Free energy of the three-state Potts antiferromagnet in a field on the square lattice with two types of bond

The infinite square lattice has a site at each integer (x,y). Sites that differ by (1,0) share a bond of type 1, and those that differ by (0,1) share a bond of type 2. Each site has a colour a, b or c. δᵢⱼ is 1 for equal colours, uᵢ is 1 for colour a, and both are otherwise 0. The Boltzmann weight has a factor (1/10)^δᵢⱼ for each bond of type 1, (1/3)^δᵢⱼ for each bond of type 2 and (3/2)^uᵢ for each site. Bound κ = lim Z^(1/N), where Z sums these weights on a rectangle of N sites with free boundaries. The free energy per site is −kT ln κ.

Bounds are rounded outwards (lower ones down, upper ones up). Gaps and percentages come from the printed numbers.

Let λₙ and μₙ be the growth factors of Z per row on an open strip and on a cylinder, with rows of n sites along y. Building Z column by column instead uses a matrix S that is symmetric, because the weights are mirror symmetric. Rayleigh's principle for S, with half of a strip as trial vector, gives κ^(n−m) ≥ λₙ/λₘ for odd m < n, and tr Sⁿ gives κⁿ ≤ μₙ for even n (Calkin–Wilf).

Each growth factor is the top eigenvalue of a transfer matrix T. Rows equivalent under spatial symmetry or exchanging b with c form one class. Entry (i, j) sums the weights of all rows of class j that can follow one of class i.

Strip of 1, on a, b: 20T = [3 40; 30 22], so λ₁ = (25 + √5161)/40 ≈ 2.4210.
Strip of 2, on aa, ab, bb, bc: 1200T = [9 720 800 2400; 90 3798 440 1320; 900 3960 404 240; 900 3960 80 1212] maps (29, 41, 38, 43) to (163381, 231808, 214132, 243616), so 163381/29 ≤ 1200λ₂ ≤ 243616/43. Numerically, λ₂ ≈ 4.7122.
Cylinder of 2, joined both ways round, on aa, ab, bb, bc: 3600T = [9 2160 800 7200; 90 11394 440 3960; 900 11880 404 720; 900 11880 80 3636] maps (22, 34, 29, 35) to (348838, 540736, 460636, 553300), so 553300/35 ≤ 3600μ₂ ≤ 540736/34. Numerically, μ₂ ≈ 4.4108.
Cylinder of 3, on aaa, aab, abb, abc, bbb, bbc: 216000T = [27 9720 64800 194400 16000 432000; 270 66582 239760 719280 8800 237600; 2700 359640 248508 719280 8080 101520; 2700 359640 239760 745524 1600 159840; 27000 534600 327240 194400 8008 23760; 27000 534600 152280 719280 880 87912] maps (27, 48, 53, 56, 39, 55) to (39172089, 69601386, 76684944, 80645844, 56239032, 79609800), so 80645844/56 ≤ 216000μ₃ ≤ 39172089/27. Numerically, μ₃ ≈ 6.6851.

Each eigenvalue lies between a Rayleigh quotient and the largest ratio (Tv)ᵢ/vᵢ of a positive vector (Collatz–Wielandt), and what follows uses those enclosures unrounded, or the exact values. The table takes the best m, and gives the least gap so far in ln κ over the estimated entropy, Δ ≈ 0.69 per site.
n | m | κ ≥ | κ ≤ | gap/Δ | time
2 | 1 | 1.9463 | 2.1002 | 11% | <0.01 s
3 | 1 | 1.9487 | – | 11% | <0.01 s
4 | 3 | 1.9522 | 1.9752 | 1.7% | <0.01 s
5 | 3 | 1.9524 | – | 1.7% | <0.01 s
6 | 5 | 1.9527 | 1.9594 | 0.50% | 0.01 s
7 | 5 | 1.9528 | – | 0.49% | <0.01 s
8 | 7 | 1.9528 | 1.9554 | 0.19% | 0.08 s
9 | 7 | 1.9528 | – | 0.19% | 0.1 s
10 | 9 | 1.9529 | 1.9540 | 0.082% | 1 s
11 | 9 | 1.9529 | – | 0.082% | 1 s
12 | 11 | 1.95291 | 1.95344 | 0.039% | 11 s

Parity matters here: μ₃^(1/3) = 1.884 is below κ. Strips and cylinders with rows along x give 1.9527 ≤ κ ≤ 1.9594 up to n = 8.

Altogether 0.66932 ≤ ln κ ≤ 0.66960. Averaging each interaction independently, like Pauling, gives κ ≈ 7/2 × 113/147 × 337/490 = 1.8504, whose logarithm lies 7.8% of Δ below the lower bound.